A one-dimensional cluster A₂BC with contact forces

The real line holds two bosons A of mass 3, one particle B of mass 5 and one particle C of mass 3. H = Σpᵢ²/2mᵢ + Σgᵢⱼδ(xᵢ − xⱼ) over six pairs (ħ = 1), where g(AA) = 2, g(AB) = −2, g(AC) = −4 and g(BC) = 1. Is A₂BC stable, and where is the bottom E of its spectrum?

Decimal bounds, including those on the margin of stability, are rounded outwards (lower ones down, upper ones up). Percentages come from the printed bounds.

A pair of reduced mass μ has the cusp exp(−κ|x|), with κ = −μg: κ(AA) = −2 × 3/2 = −3, κ(AB) = 2 × 15/8 = 15/4, κ(AC) = 4 × 3/2 = 6 and κ(BC) = −1 × 15/8 = −15/8. So AB is bound at −½ × 15/4 × 2 = −15/4 and AC is bound at −½ × 6 × 4 = −12.

Hall–Post: the internal kinetic energy is the sum of the pairs' relative ones with weights (mᵢ + mⱼ)/14, and each weight divides that pair's energy. Dropping the AA and BC repulsion leaves E ≥ −2 × (15/4)/(4/7) − 2 × 12/(3/7) = −553/8 = −69.1250.

Barta: E is at least the least Hψ/ψ of any positive ψ. The product ψ of the six cusps cancels every δ, and decays in each gap at the rate a = Σκ of the pairs spanning it. With vᵢ = −∂ᵢ ln ψ/mᵢ, the six orderings up to reflection have
ordering | a | v | Hψ/ψ = −Σ½mv² | probability
AABC | 27/4, 39/2, 81/8 | −9/4, −17/4, 15/8, 27/8 | −243/32 − 867/32 − 1125/128 − 2187/128 = −969/16 | 5/124
AACB | 27/4, 39/2, 45/8 | −9/4, −17/4, 37/8, 9/8 | −243/32 − 867/32 − 4107/128 − 405/128 = −1119/16 | 9/124
ABAC | 27/4, 39/8, 81/8 | −9/4, 3/8, −7/4, 27/8 | −243/32 − 45/128 − 147/32 − 2187/128 = −237/8 | 5/31
ABCA | 27/4, 39/8, 27/4 | −9/4, 3/8, −5/8, 9/4 | −243/32 − 45/128 − 75/128 − 243/32 = −129/8 | 15/62
ACAB | 27/4, 39/8, 45/8 | −9/4, 5/8, −1/4, 9/8 | −243/32 − 75/128 − 3/32 − 405/128 = −183/16 | 9/31
BAAC | 45/8, 39/8, 81/8 | −9/8, 1/4, −7/4, 27/8 | −405/128 − 3/32 − 147/32 − 2187/128 = −399/16 | 6/31
The least value, in AACB, proves E ≥ −1119/16 = −69.9375. The probabilities go as 1/Πa, and averaging gives E ≤ −12075/496 ≤ −24.3447.

The v need not be a gradient. Squaring ∂ᵢ + mᵢvᵢ proves E ≥ −max Σ½mv² whenever the separation speeds of two neighbours, before and after their exchange, add up to at least −2g: −4 for AA, 4 for AB, 8 for AC and −2 for BC. The optimum rounds to this, with v reversed and negated in mirror images.
ordering | v | Σ½mv²
AABC | −1.22, −3.22, 1.49, 1.94 | 28.98085
AACB | −0.96, −2.96, 3.01, 0.56 | 28.89895
ABAC | −2.49, −0.12, −0.83, 3.51 | 28.84965
ABCA | −3.07, 0.38, −0.62, 3.04 | 28.93735
ACAB | −3.43, −0.79, 1.24, 1.79 | 28.90015
BAAC | −1.34, 0.29, −1.71, 3.65 | 28.98505
In AACB, for instance, AA has 2 × (−2) = −4, AC has 5.97 + 2.03 = 8 with ACAB and CB has −2.45 + 0.45 = −2 with AABC. Hence E ≥ −28.98505.

For an upper bound, let the rate in a gap depend freely on the two groups that it separates: a = 7.9 for A–ABC, 6.8 for B–A₂C, 10.4 for C–A₂B, 17.1 for A₂–BC and 7.6 for AB–AC.
ordering | probability, rounded to sum to 1 | v | Σ½mv² | contacts Σga
AABC | 0.0725 | −79/30, −46/15, 1.34, 52/15 | 47.02 | 15.8 − 34.2 + 10.4 = −8
AACB | 0.1108 | −79/30, −46/15, 103/30, 1.36 | 46.81 | 15.8 − 68.4 + 6.8 = −45.8
ABAC | 0.1631 | −79/30, 0.06, −14/15, 52/15 | 29.74 | −15.8 − 15.2 − 41.6 = −72.6
ABCA | 0.2147 | −79/30, 0.06, −0.1, 79/30 | 20.83 | −15.8 + 7.6 − 31.6 = −39.8
ACAB | 0.2494 | −79/30, 0.1, 4/15, 1.36 | 15.15 | −31.6 − 30.4 − 13.6 = −75.6
BAAC | 0.1895 | −1.36, −4/15, −14/15, 52/15 | 24.06 | −13.6 + 15.2 − 41.6 = −40
The unrounded entries give E ≤ −26.2190, and sums of 3, 8 and 24 such functions, with identical particles told apart and then symmetrized, give −26.4359, −26.9053 and −27.0579 (1.4 s).

Against E ≤ −27.0579, relative gaps are 155% for Hall–Post, 158% for Barta and 6.9% for the unrounded v, whose bound is −28.9214 (20 ms). Dropping the AA repulsion lowers that to −34.869. Dropping the BC repulsion lowers that to −32.041. Uncertified, the optimum's multipliers (and the trial state) give probability 0.187 (0.239) to ACAB, 0.182 (0.195) to ABCA and 0.158 (0.176) to ABAC, the trial state's three likeliest orderings, while ⟨δ⟩ is 1.96 (2.66) for AA, 4.13 (4.20) for AB, 5.96 (5.70) for AC and 2.44 (2.99) for BC.

The same bound on the fragments gives thresholds of at least −21.6222 for B + A₂C, −63/4 for AB + AC, at least −14.9868 for A + ABC, at least −6.1715 for C + A₂B and 0 for A₂ + BC. So A₂BC is stable, by at least 5.4357, or about 20% of |E|.